One electron on the bare nuclei of C₄H₅Cl (SMILES C=C/C=C\Cl)

The 10 nuclei of C₄H₅Cl are fixed by this idealized Z-matrix, in bohr and degrees:
C1
C2 C1 2.55
C3 C2 2.75 C1 123
C4 C3 2.55 C2 126 C1 180
Cl5 C4 3.25 C3 126 C2 0
H6 C1 2.05 C2 122 C3 0
H7 C1 2.05 C2 120 C3 180
H8 C2 2.05 C1 119 H6 180
H9 C3 2.05 C2 116 C1 0
H10 C4 2.05 C3 122 C2 180
One nonrelativistic electron in ℝ³ has H = −½Δ − Σ Zᵢ/rᵢ in atomic units. We enclose the deepest levels of this ion, C₄H₅Cl⁴⁵⁺.

Bounds are rounded outwards (lower ones down, upper ones up). Percentages come from the printed numbers.

Near a nucleus Z, the other 9 attract by Φ + U₁ + U₂ + …, where the multipole Uₗ has the angular mean square (Mₗrˡ)²/(2l+1), so M₁ is the field. Its 1s level should be near e = −Z²/2 − Φ. Distances are shown rounded, but all sums use them unrounded.
Cl5: Φ = 6/8.64 + 6/6.09 + 6/5.18 + 6/3.25 + 1/9.90 + 1/9.81 + 1/5.37 + 1/7.01 + 1/4.44 ≈ 5.441, so e ≈ −149.941. The fields, 0.57 from C4, 0.22 from C3, 0.16 from C2, 0.080 from C1 and 5 more, combine to M₁ = 1.06; M₂ = 0.230 and M₃ = 0.059.

Cutting space into disjoint balls and their exterior, with Neumann conditions, lowers every level. For a nucleus alone in a ball of radius d, the slopes of hydrogen's regular s and p solutions at Zd give floors, in units of Z²: Cl (d = 0.9) has its first two levels above −0.501×289 and −0.126×289; C (d = 0.7) has no level under −0.522×36; H (d = 0.6) has no level under −2.557. In Cl5's ball the others attract by at most Σ Z/(distance − 0.9) ≈ 6/7.74 + 6/5.19 + 6/4.28 + 6/2.35 + 1/8.996 + 1/8.91 + 1/4.47 + 1/6.11 + 1/3.54, which rounds up to 6.8. The exterior's potential is harmonic, so it is lowest on some ball's surface. For each ball, here are that attraction, the floors under its first two levels, and the floor under the potential on its surface.
ball | others | first | second | surface
C1 | 10.0 | −28.8 | – | −18.6
C2 | 12.7 | −31.5 | – | −21.3
C3 | 13.3 | −32.1 | – | −21.9
C4 | 13.9 | −32.7 | – | −22.5
Cl5 | 6.8 | −151.6 | −43.3 | −25.7
H8 (the worst H) | 13.3 | −15.9 | – | −15.0
So at most one level lies under ρ = −43.3, set by Cl5's second level, and the ground energy is at least −151.6, against −1058 for the united atom. The balls tried give no ρ a full hartree above the 1s levels of C, so those aren't enclosed.

With that count, Temple's lower bound lies about σ²/(−43.3 − e) under the energy of a trial function with variance σ². A plain 1s has σ² ≈ M₁²/Z² + 9M₂²/2Z⁴ + 45M₃²/Z⁶. The factor 1 + Σ Uₗ(1/(lZ²) + r/((l+1)Z)), over l ≤ L, cancels those multipoles and gains about 9M₁²/4Z⁴ + 15M₂²/2Z⁶ + 525M₃²/8Z⁸.
Cl5: σ² ≈ 1.06²/289 + 0.230²/18560 + 0.059²/536390 ≈ 0.0039, and with every remainder bounded it is at most 0.0040, costing 0.0040/107 = 3.7×10⁻⁵. Polarizing gains 3.0×10⁻⁵ + 1.6×10⁻⁸ + 3.3×10⁻¹¹, and leaves σ² ≤ 3.1×10⁻⁶, 1.4×10⁻⁸, 6.8×10⁻⁹ for L = 1, 2, 3.

Temple's and Ritz's bounds take 0.1 s of interval arithmetic. The table has the level's enclosure without polarization, its widths before rounding as L grows, and the best enclosure.
level | near | L=0 | widths at L=1, 2, 3 | best | width/Φ
1 | Cl5 | [−149.941404, −149.941366] | 3×10⁻⁸, 1×10⁻¹⁰, 7×10⁻¹¹ | [−149.941397174, −149.941397173] | 2×10⁻⁸%

To more digits Cl5's e is in [−149.9413667, −149.9413666], so level 1 lies between 3.04×10⁻⁵ and 3.06×10⁻⁵ below it. The balls' −151.6 was 1.1% too low.